Casimir bounds for spins 1/2 and 1 on a triangle of triangles

Sites 1, 3, 4, 6, 7, 9 have spin s = 1; sites 2, 5, 8 have spin s = 1/2. H = Σ J Sᵢ·Sⱼ over 12 bonds:
J = 3 on 1–9, 3–4, 6–7
J = 1 on 1–3, 4–6, 7–9
J = −1 on 1–2, 2–3, 4–5, 5–6, 7–8, 8–9
Bound E₀, the lowest of its 5832 energies, by splitting H into solvable pieces.

Bounds are rounded outwards (lower ones down, upper ones up). Gaps, the slack and its shares come from the printed numbers.

If H is a sum of pieces, E₀ is at least the sum of their lowest eigenvalues. S(A) sums the spins on the sites A, so S(A)² = Σ s(s+1) + 2Σ Sᵢ·Sⱼ. Two such spins of sizes a and b, coupled to c (written a ⊗ b → c), have S(A)·S(B) = [c(c+1) − a(a+1) − b(b+1)]/2. Images are under the 6 symmetries generated by (1 3)(4 9)(5 8)(6 7) and (1 4 7)(2 5 8)(3 6 9).

Minimizing each bond, E₀ ≥ −6×(1/2)×1 − 3×1×(1 + 1) − 3×3×1×(1 + 1) = −27. That would need S₁·S(3,9) = −2×2 = −4, below its minimum −3.

A star is a site with some of its neighbours. A linear program shares the couplings among stars:
  0.5 S₁·S(3,9) ≥ −0.5×1×(2 + 1) = −1.5; likewise S₃·S(1,4), S₄·S(3,6), S₆·S(4,7), S₇·S(6,9) and S₉·S(1,7)
  −S₁·S₂ ≥ −1×(1/2) = −0.5; likewise S₂·S₃, S₄·S₅, S₅·S₆, S₇·S₈ and S₈·S₉
  2 S₁·S₉ ≥ −2×1×(1 + 1) = −4; likewise S₃·S₄ and S₆·S₇
Pairs in several pieces get their full J: 2×0.5 = 1 on 1–3; 2 + 2×0.5 = 3 on 1–9 (and pairs equivalent by symmetry). So E₀ ≥ −6×1.5 − 6×0.5 − 3×4 = −24. Triangles such as S(1,2,3)² gain nothing.

S(A)², S(B)² and S(A)·S(B) commute, so mixed pieces are solvable too, bonded or not:
  (9/19) S(1,6)·S(3,4) + (51/38) S(3,4)² is least at 2 ⊗ 0 → 2: (9/19)×0 + (51/38)×0 = 0 [3 images]
  −(6/19) S(1,9)·S(2,8) + (3/19) S(1,9)² is least at 1 ⊗ 1 → 2: −(6/19)×1 + (3/19)×2 = 0 [3 images]
  −(9/19) S₁·S(2,4) + (3/19) S(2,4)² is least at 1 ⊗ 3/2 → 5/2: −(9/19)×(3/2) + (3/19)×(15/4) = −9/76 [6 images]
  −(4/19) S₂·S(1,3) + (1/38) S(1,3)² is least at 1/2 ⊗ 2 → 5/2: −(4/19)×1 + (1/38)×6 = −1/19 [3 images]
Pairs in several pieces get their full J: −4/19 − 6/19 − 9/19 = −1 on 1–2; 2×9/19 + 1/19 = 1 on 1–3; 9/19 − 9/19 = 0 on 1–4; 6/19 − 6/19 = 0 on 1–8; 51/19 + 6/19 = 3 on 1–9 (and pairs equivalent by symmetry). Subtract the squares' s(s+1) terms, (192/19)×2 + (18/19)×(3/4) = 795/38. So E₀ ≥ −6×9/76 − 3×1/19 − 795/38 = −414/19.

Any state's mean energy bounds E₀ from above. A collinear state with 3, 6, 9 down frustrates 2–3, 5–6, 8–9 and gives −3×3 − 3×1 − 3×0.5 + 3×0.5 = −12. In a coupled state Sᵢ acts as gᵢS(A) (projection theorem), with g = 1 at first. Joining A to B adds the energy K times the product S(A)·S(B), where K = Σ J gᵢgⱼ over the bonds between them:
  S₆ with S₇, 1 ⊗ 1 → 0: product (0 − 2 − 2)/2 = −2, K = 3, energy −6.
  S₅ with S₈, 1/2 ⊗ 1/2 → 0: product (0 − 0.75 − 0.75)/2 = −0.75, K = 0, energy 0.
  S₁ with S₉, 1 ⊗ 1 → 0: product (0 − 2 − 2)/2 = −2, K = 3, energy −6.
  S₃ with S₄, 1 ⊗ 1 → 0: product (0 − 2 − 2)/2 = −2, K = 3, energy −6.
So E₀ ≤ −3×6 = −18, with S = 1/2 carried by S₂.

method | certified E₀ | relative gap to −19.436
12 bonds | ≥ −27.000 | 39%
+ 27 stars | ≥ −24.000 | 23%
+ 3 triangles | ≥ −24.000 | 23%
15 pieces as above | ≥ −21.790 | 12%
SDP, ⟨O†O⟩ ≥ 0 for O linear in the spins (8 moments, <0.1 s) | ≥ −25.126 | 29%
SDP, O quadratic (112 moments, 0.1 s) | ≥ −19.642 | 1.1%
collinear | ≤ −12.000 | 38%
coupled | ≤ −18.000 | 7.4%
diagonalization (blocks ≤ 272, <0.1 s) | −19.437 to −19.436 | 0

Uncertified ⟨Sᵢ·Sⱼ⟩, averaged over images, in one of the degenerate ground states (coupled state in brackets): 0.166 (0.000) on 1–2, −0.504 (0.000) on 1–3, −1.881 (−2.000) on 1–9. The last split's slack, −19.436 + 21.79 = 2.354, divides among its pieces by how far their means in that state (from unrounded correlations) exceed their minima:
piece | mean | minimum | share with images
−(9/19) S₁·S(2,4) + (3/19) S(2,4)² | 0.091 | −9/76 | 53%
(9/19) S(1,6)·S(3,4) + (51/38) S(3,4)² | 0.253 | 0 | 32%
−(4/19) S₂·S(1,3) + (1/38) S(1,3)² | 0.009 | −1/19 | 8%
−(6/19) S(1,9)·S(2,8) + (3/19) S(1,9)² | 0.051 | 0 | 6%
Rounding makes the shares total 99%.

Diagonalization finds S = 1/2 for the ground state. It puts other total spins, led by 3/2, above −19.226, so at least 0.21 higher.